O(8) quantum rotors on the cross-linked ladder

Each site of the infinite cross-linked ladder (two legs, with both diagonals in every square) has a unit vector n with 8 components, whose squared angular momentum L² has levels l(l + 6). A site has 2 leg bonds, 1 rung bond and 2 diagonal bonds.
H = ½ Σ L_i² − 3 Σ_leg n_i·n_j − 3 Σ_rung n_i·n_j − (3/2) Σ_diagonal n_i·n_j.
Bound the ground-state energy per site, e.

Bounds are rounded outwards (lower ones down, upper ones up). Gaps come from the printed bounds.

Write the coupling as −6n·γn, where the matrix γ has 1/4 on leg bonds, 1/4 on rung bonds and 1/8 on diagonal bonds. Then −1 ≤ γ ≤ 1, and dropping L² gives e ≥ −6. Next give each bond the share |γ_ij| of its ends' kinetic energy. Its ground state is rotation invariant, and there it is |γ_ij| times the pendulum L² − 12 cos θ, with cos θ = n_i·n_j, which is tridiagonal on the zonal harmonics C_l, since cos θ C_l = ((l + 6)C_(l+1) + l C_(l−1))/(2l + 6). Its off-diagonal entries are negative, so putting any positive numbers in place of the C_l bounds it by the least ratio of a row's value to its C_l. Successive ratios C_l/C_(l−1) = 0.192, 0.139, 0.106, 0.102, 1, 1, … give at least −2.305. The shares add up to ½ per site, so e ≥ −1.153.

Completing a square gives L_i² ≥ div F_i − F_i² for any tangent field F_i. For a matrix B = b(γ), let F_i be the part of (Bn)_i tangent to the sphere, and s = n_i·(Bn)_i. Then L_i² ≥ 7(B_ii − s) + s² − (Bn)_i², and s² − 7s ≥ −49/4. What is left of H is a quadratic form in unit vectors, which its extreme eigenvalue bounds, so
e ≥ (7/2) tr b − 49/8 − ½ max(b² + 12γ),
with the trace taken per site and the maximum over −1 ≤ γ ≤ 1. Closed walks, with steps u = 1/4, v = 1/4 and w = 1/8, give tr γ² = 2u² + v² + 2w² = 7/32, tr γ³ = 12uvw = 3/32, tr γ⁴ = 6u⁴ + 12u²v² + 36u²w² + v⁴ + 12v²w² + 6w⁴ = 251/2048 and tr γ⁵ = 120u³vw + 40uv³w + 120uvw³ = 95/1024, while tr γ = 0.
b = 4.05 − 1.48γ has tr b = 4.05 and b² + 12γ = 16.4025 + 0.012γ + 2.1904γ² ≤ 18.605, so e ≥ −1.253.
b = 3.95 − 1.6γ − 0.43γ² has tr b ≈ 3.85594 and b² + 12γ = 15.6025 − 0.64γ − 0.837γ² + 1.376γ³ + 0.1849γ⁴ ≤ 15.69, so e ≥ −0.475.
b = 3.93 − 1.55γ − 0.38γ² − 0.14γ³ has tr b = 3.83375 and b² + 12γ = 15.4449 − 0.183γ − 0.5843γ² + 0.0776γ³ + 0.5784γ⁴ + 0.1064γ⁵ + 0.0196γ⁶ ≤ 15.46, so e ≥ −0.437.
The spherical model's b = √(15.02 − 12γ) has tr b ≥ 3.7806 by Gauss quadrature, so e ≥ −0.403.

From above, independent rotors with |ψ|² = exp(κ cos θ) have ⟨cos θ⟩ = m(κ) = I₄(κ)/I₃(κ) and energy (7/8)κm − 6m². No κ that was tried goes below 0. Let h = 12γn. The Jastrow state |ψ|² = exp(½β Σ n·h) has, by parts, the energy ((7/8)β − ½)⟨n·h⟩. Take β = 0.26. Given the neighbours, n·h has the mean |h|m(β|h|). As m(x)/x falls, |h| ≤ 12, and ⟨h²⟩ ≥ 63/2 by Griffiths' inequality, ⟨n·h⟩ ≥ (21/8)m(3.12) ≥ 0.9198, and e ≤ −0.250. Let |ψ|² be the distribution of the directions of Gaussian vectors, each component with covariance R = (12 + 5 − 12γ)^(−1/2). Their correlation ρ ≥ 0.12144, 0.13493 and 0.088795 across bonds gives ⟨n_i·n_j⟩ = (1225π/4096)ρ ₂F₁(½, ½; 5; ρ²) ≥ 0.11418, 0.12689 and 0.083461. The kinetic energy is ⅛ of the Fisher information under rotations, which forgetting the lengths can't raise. So it is at most 7(R_ii (R⁻¹)_ii − 1) ≤ 0.35864, and e ≤ 0.35864 − 3 × 0.11418 − 3/2 × 0.12689 − 3/2 × 0.083461 ≤ −0.299.

The table collects the lower bounds, by the degree of b. Gaps to −0.299 are relative to the best trial state's |e|, 0.299.
method | e ≥ | gap | seconds
single bonds | −1.153 | 286% | –
degree 1 | −1.253 | 319% | 0.005
degree 2 | −0.475 | 59% | 0.007
degree 3 | −0.437 | 46% | 0.01
degree 5 | −0.407 | 36% | 0.01
degree 8 | −0.403 | 35% | 0.04
square root | −0.403 | 35% | 0.2
So −0.403 ≤ e ≤ −0.299. Second-order perturbation theory gives −(9 + 1/2 × 9 + 9/4)/56 ≈ −0.281, above a trial state. Spin waves give −6 + 7/2 × 3.282 ≈ 5.49, above a trial state.

With the coupling scaled, and the better lower bound's gap relative to the size of the upper bound:
factor | e ≥ (bonds) | e ≥ (square root) | e ≤ | state | gap
1/8 | −0.02011 | −0.00517 | −0.00438 | Jastrow | 18%
1/4 | −0.0799 | −0.0213 | −0.0174 | Jastrow | 22%
1/2 | −0.3121 | −0.0899 | −0.0679 | Gaussian | 32%
2 | −3.80 | −1.87 | −1.40 | Gaussian | 34%
4 | −10.87 | −7.16 | −5.86 | Gaussian | 22%
16 | −65.87 | −56.18 | −53.23 | product | 5.5%